A moment hierarchy for spins 5/2 on a polyhedron of 16 triangles and 3 quadrilaterals

All 13 sites have spin s = 5/2. H = Σ J Sᵢ·Sⱼ over 30 bonds:
J = 1 on the path 1–2–…–13, 1–4, 1–5, 1–7, 2–4, 2–7, 3–11, 3–13, 4–9, 4–11, 5–9, 6–8, 6–9, 7–12, 7–13, 8–10, 9–11, 10–12, 11–13
It has 1.3×10¹⁰ states and 6 site symmetries. Enclose its ground-state energy E₀.

Bounds are rounded outwards (lower ones down, upper ones up). Gaps and percentages come from the printed bounds.

Luttinger–Tisza. As a matrix, J + diag(μ) ⪰ 0 for μ = 1.95 on {1,2,6,8,12,13}, 2.46 on {3,5,10}, 2.31 on {4,9,11} and 2.85 on {7}. Then H + ½Σ μSᵢ² is a sum of squares, and E₀ ≥ −½Σ μ s(s+1) = −½(6×1.95×8.75 + 3×2.46×8.75 + 3×2.31×8.75 + 2.85×8.75) ≥ −126.27. With s² instead, unentangled states have ⟨H⟩ ≥ −90.19.

Or split H into solvable pieces and their symmetry images, and add up the minima. S(A) sums the spins on the sites A:
  0.5 S(1,2,7)² ≥ 0.5×(1/2)×(3/2) = 0.375; likewise S(6,7,8)² and S(7,12,13)²
  0.5 S(1,4,5)² ≥ 0.5×(1/2)×(3/2) = 0.375; likewise S(2,3,4)², S(3,11,13)², S(5,6,9)², S(8,9,10)² and S(10,11,12)²
  0.5 S(4,9,11)² ≥ 0.5×(1/2)×(3/2) = 0.375
Subtract the squares' s(s+1) terms, 15×8.75 = 131.25. So E₀ ≥ 3×0.375 + 6×0.375 + 0.375 − 131.25 = −127.5. Luttinger–Tisza's optimum would make 0.5 S(4,9,11)² ≈ 0.17, below its minimum.

From above, couple spins of sizes a and b to c (a ⊗ b → c), step by step. In a coupled state Sᵢ acts as gᵢS(A) (projection theorem), with g = 1 at first. Joining A to B adds the energy K times the product S(A)·S(B), where K = Σ J gᵢgⱼ over the bonds between them:
  Align S(1,12) to 5: g = 1/2.
  Align S(4,6,10) to 15/2: g = 1/3.
  Align S(5,8,11) to 15/2: g = 1/3.
  S(1,12) with S₇, 5 ⊗ 5/2 → 13/2: product (48.75 − 30 − 8.75)/2 = 5, K = 2×1×(1/2) = 1, energy 5; g scales by (30 + 5)/48.75 = 28/39 and 11/39.
  S(1,7,12) with S₃, 13/2 ⊗ 5/2 → 9: product (90 − 48.75 − 8.75)/2 = 16.25, K = 0, energy 0; g scales by (48.75 + 16.25)/90 = 13/18 and 5/18.
  S(1,3,7,12) with S₁₃, 9 ⊗ 5/2 → 13/2: product (48.75 − 90 − 8.75)/2 = −25, K = 1×(5/18) + 1×(11/54) + 1×(7/27) = 20/27, energy −500/27; g scales by (90 − 25)/48.75 = 4/3 and −1/3.
  S(1,3,7,12,13) with S₂, 13/2 ⊗ 5/2 → 4: product (20 − 48.75 − 8.75)/2 = −18.75, K = 1×(28/81) + 1×(10/27) + 1×(22/81) = 80/81, energy −500/27; g scales by (48.75 − 18.75)/20 = 3/2 and −1/2.
  S(4,6,10) with S(5,8,11), 15/2 ⊗ 15/2 → 7: product (56 − 63.75 − 63.75)/2 = −35.75, K = 6×1×(1/3)×(1/3) = 2/3, energy −143/6; g scales by 1/2 and 1/2.
  S(1,2,3,7,12,13) with S₉, 4 ⊗ 5/2 → 13/2: product (48.75 − 20 − 8.75)/2 = 10, K = 0, energy 0; g scales by (20 + 10)/48.75 = 8/13 and 5/13.
  S(1,2,3,7,9,12,13) with S(4,5,6,8,10,11), 13/2 ⊗ 7 → 1/2: product (0.75 − 48.75 − 56)/2 = −52, K = 4×1×(1/6)×(112/351) + 2×1×(−4/13)×(1/6) + 2×1×(1/6)×(40/117) + 2×1×(1/6)×(88/351) + 6×1×(1/6)×(5/13) = 9/13, energy −36.
So E₀ ≤ 5 − 2×500/27 − 143/6 − 36 = −4961/54, with S = 1/2.

Matrix-product states of spin 1/2 keeping 10, 30, 100 and 300 multiplets (34 s) certify E₀ ≤ −95.82, −100.24, −102.55 and −103.00. From below, minimize ⟨H⟩ over moments that obey ⟨O†O⟩ ≥ 0 for O in a growing span of operators, and two commutator conditions that any ground state meets. Quadratics are Sᵢ·Sⱼ, Sᵢ×Sⱼ and the symmetric traceless tensors SᵢᵃSⱼᵇ (also with i = j). Gaps are relative to the best trial energy, −103.00:
  the identity and the 13 spins, which is Luttinger–Tisza with the best μ (17 moments, <0.1 s): E₀ ≥ −126.00, gap 22%
  + quadratics on the 30 bonds (267 moments, 0.1 s): E₀ ≥ −107.88, gap 4.7%
  + quadratics on 72 pairs within distance 2 (565 moments, 0.4 s): E₀ ≥ −106.12, gap 3.0%
  + quadratics on all 78 pairs (566 moments, 0.6 s): E₀ ≥ −106.03, gap 2.9%
  + ⟨[H, Sᵢ·Sⱼ×Sₖ]⟩ = 0 (566 moments, 0.4 s): E₀ ≥ −105.83, gap 2.7%
  + ⟨[O†, [H, O]]⟩ ≥ 0 (566 moments, 2 s): E₀ ≥ −105.47, gap 2.4%
So −8.114 ≤ E₀/13 ≤ −7.923. Entanglement gains at least −90.19 + 103 = 12.81, and the enclosure's width, 2.47, is 19% of that.

The quadratics gain 19.97 in reaching −106.03. That bound falls to −108.60 (13% of the gain lost) without Sᵢ·Sⱼ, falls to −122.89 (84% of the gain lost) without Sᵢ×Sⱼ and falls to −106.06 (under 1% of the gain lost) without the tensors.

Uncertified mean ⟨Sᵢ·Sⱼ⟩ in the last relaxation (trial state in brackets), for 42 of the 78 pairs:
  distance 1: −4.01 (−4.38) on 3 pairs like 1–2, −1.71 (−1.61) on 6 pairs like 1–4, −5.78 (−5.65) on 6 pairs like 1–5, −3.28 (−2.96) on 6 pairs like 1–7, −3.03 (−3.02) on 6 pairs like 3–4, −3.54 (−3.49) on 3 pairs like 4–9
  distance 2: 3.80 (3.86) on 6 pairs like 1–3
  distance 3: −1.89 (−1.78) on 6 pairs like 1–10
The pieces' gap of 24% arises as the trial state's unrounded correlations give 0.5 S(1,2,7)² ≈ 2.8 against 0.375, 0.5 S(1,4,5)² ≈ 2.9 against 0.375 and 0.5 S(4,9,11)² ≈ 2.7 against 0.375.

With ⟨H⟩ at most the trial energy, quadratics and commutators certify that in any ground state ⟨Sᵢ·Sⱼ⟩, averaged over the 6 pairs like 1–4, is in [−3.16, −0.26], out of [−8.75, 6.25]. Likewise S(S+1) ≤ 21.4, so the total spin is at most 7/2.